Two-sided bounds on the ionization energies of CBr₂

CBr₂ lies in the yz plane, with z pointing from C along the bisector of its two equal bonds. It has C–Br = 1.90 Å and ∠BrCBr = 111°. Ĥ is the Coulomb Hamiltonian of 14 electrons (62 more are frozen) in 10 orbitals: 13a₁² 12b₂² 14a₁² 5b₁² 5a₂² 13b₂² 15a₁² of Hartree–Fock (RHF) in cc-pVDZ, and the 3 virtual combinations closest to the STO-3G space. Its rounded integrals define a finite-basis problem, not the continuum one. Energies are in eV, with totals counted from E(RHF) = −5182.520 Eh. The Fock levels are 13a₁ −21.20 (55% on Br), 12b₂ −15.20 (69% on Br), 14a₁ −14.34 (69% on Br), 5b₁ −13.48 (85% on Br), 5a₂ −11.88 (100% on Br), 13b₂ −11.49 (99% on Br), 15a₁ −10.40 (55% on Br), 6b₁ 2.54 (86% on C), 16a₁ 5.90 (52% on C) and 14b₂ 7.92 (61% on C). Percentages are uncertified weights of orbitals on sets of like atoms and, below, of vectors in excitations i → a of the RHF determinant (only the largest are listed).

ψ is the lowest of 1294 ¹A₁ states (in C₂v). Bound the vertical ionization energies I₁ ≤ I₂ ≤ …, counted within each symmetry, to ²A₁, ²B₂ and ²A₂ states of CBr₂⁺ in the same orbitals, with trial spaces of up to n + 1 holes and n particles (1h, 2h1p, …) and sharp floors under higher levels. Bounds are rounded outwards. Widths are taken from the printed bounds; other table entries, intermediate steps and diagnostics use unrounded values.

As exceptions, the intervals for I + ε and comparisons between bounds come from the printed numbers. In the tables, the Ritz value θ₁ is an upper bound, and so is rounded up.

A converged Temple bound fixes ψ's energy at −1.9168. Counted from there, Ritz values θ_j are upper bounds on I_j. Let W be the Gram matrix of their residuals, with W₁₁ = σ₁². Let β_m be level m + 1, rounded down after an untimed diagonalization and proved by a Cholesky factorization, so that I_(m+1) ≥ β_m. If θ_m < β_m, the eigenvalues of the m×m matrix θ_j δ_jk − W_jk/√((β_m − θ_j)(β_m − θ_k)) are lower bounds on I₁ to I_m (Lehmann; Temple for m = 1).

²A₁ has 3498 states, beginning with 81% 15a₁ hole, 69% 14a₁ hole, 68% 5b₁ 15a₁ → 6b₁ and 39% 5b₁ 15a₁ → 6b₁, and β₁ = 12.54, β₂ = 14.76 and β₃ = 15.49. The bare 15a₁ hole has θ = 10.396 + 1.917, and 39% of its variance is from 2h1p terms; its largest part is 9.2% 12b₂ 5b₁ 15a₁ → 6b₁ 14b₂. At 3h2p, θ₁ = 9.173, θ₂ = 12.857, W₁₁ = 9.033, W₂₂ = 13.03 and |W₁₂| = 0.2451. Temple gives I₁ ≥ 9.173 − 9.033/(12.54 − 9.173) ≈ 6.49. For m = 2 the diagonal is 9.173 − 9.033/5.587 = 7.56 and 12.857 − 13.03/1.903 = 6.01, and the coupling 0.2451/√(5.587×1.903) = 0.0752, so I₁ ≥ 6.00 and I₂ ≥ 7.55.
space | size | ms | θ₁ | σ₁ | I₁ ≥ (m = 1) | I₁ ≥ (m = 2) | I₁ ≥ (m = 3) | I₂ without β₁
1h | 3 | 33 | 12.32 | 9.03 | −347 | – | – | ≤ 16.27
2h1p | 42 | 31 | 10.54 | 7.12 | −14.81 | −151 | – | [−1.46, 14.44]
3h2p | 325 | 36 | 9.18 | 3.01 | 6.49 | 6.00 | −167 | [7.85, 12.86]
4h3p | 1202 | 220 | 9.04 | 1.77 | 8.13 | 8.48 | 8.43 | [11.01, 12.61]
5h4p | 2482 | 3200 | 8.988 | 0.443 | 8.931 | 8.952 | 8.956 | [12.38, 12.55]
6h5p | 3296 | 7200 | 8.9851 | 0.155 | 8.9782 | 8.9808 | 8.9813 | [12.533, 12.544]
At 6h5p, m = 3 is 1.8 times as tight as Temple. At 3h2p, m = 3 is 65 times looser than Temple.

²B₂ has 3488 states, beginning with 85% 13b₂ hole, 70% 5a₂ 15a₁ → 6b₁, 59% 5a₂ 15a₁ → 6b₁ and 52% 12b₂ hole, and β₁ = 12.77, β₂ = 14.35 and β₃ = 14.74. The bare 13b₂ hole has θ = 11.491 + 1.917, and 19% of its variance is from 2h1p terms; its largest part is 11% 12b₂ 5b₁ 13b₂ → 6b₁ 14b₂. At 3h2p, Temple gives I₁ ≥ 10.894 − 3.335²/(12.77 − 10.894) ≈ 4.96.
space | size | ms | θ₁ | σ₁ | I₁ ≥ (m = 1) | I₁ ≥ (m = 2) | I₁ ≥ (m = 3)
1h | 2 | 22 | 13.41 | 8.34 | – | – | –
2h1p | 41 | 33 | 12.53 | 7.40 | −214 | – | –
3h2p | 321 | 40 | 10.90 | 3.34 | 4.96 | −12.21 | –
4h3p | 1198 | 270 | 10.73 | 1.72 | 9.28 | 9.77 | 1.65
5h4p | 2472 | 2700 | 10.68 | 0.719 | 10.43 | 10.53 | 10.55
6h5p | 3286 | 6200 | 10.6723 | 0.138 | 10.6632 | 10.6670 | 10.6675
At 5h4p, m = 3 is 1.9 times as tight as Temple. At 4h3p, m = 3 is 6.3 times looser than Temple.

²A₂ has 3432 states, beginning with 84% 5a₂ hole, 75% 13b₂ 15a₁ → 6b₁, 84% 13b₂ 15a₁ → 6b₁ and 74% 12b₂ 15a₁ → 6b₁, and β₁ = 12.19, β₂ = 14.03 and β₃ = 16.31. The bare 5a₂ hole has θ = 11.883 + 1.917, and 18% of its variance is from 2h1p terms; its largest part is 11% 12b₂ 5b₁ 5a₂ → 6b₁ 14b₂. At 4h3p, Temple gives I₁ ≥ 11.062 − 1.738²/(12.19 − 11.062) ≈ 8.38.
space | size | ms | θ₁ | σ₁ | I₁ ≥ (m = 1) | I₁ ≥ (m = 2) | I₁ ≥ (m = 3)
1h | 1 | 12 | 13.81 | 8.21 | – | – | –
2h1p | 35 | 38 | 12.94 | 7.57 | – | – | −1587
3h2p | 310 | 43 | 11.23 | 3.30 | −0.04 | −12.26 | −0.71
4h3p | 1178 | 230 | 11.07 | 1.74 | 8.38 | 9.81 | 10.48
5h4p | 2442 | 2900 | 11.013 | 0.725 | 10.566 | 10.838 | 10.913
6h5p | 3242 | 6400 | 11.0064 | 0.128 | 10.9924 | 11.0009 | 11.0032
At 4h3p, m = 3 is 4.6 times as tight as Temple.

The best bounds, including those from β, compare with Koopmans' theorem (ε is the Fock level, as rounded) as follows, for the distinct tabulated levels enclosed to within 2 eV:
state | largest part | I | width/I | Koopmans' −ε | I + ε
1 ²A₁ | 81% 15a₁ hole | [8.9813, 8.9851] | 0.042% | 10.40 | [−1.4187, −1.4149]
1 ²B₂ | 85% 13b₂ hole | [10.6675, 10.6723] | 0.045% | 11.49 | [−0.8225, −0.8177]
1 ²A₂ | 84% 5a₂ hole | [11.0032, 11.0064] | 0.029% | 11.88 | [−0.8768, −0.8736]
2 ²A₁ | 69% 14a₁ hole | [12.54, 12.544] | 0.032% | 14.34 | [−1.800, −1.796]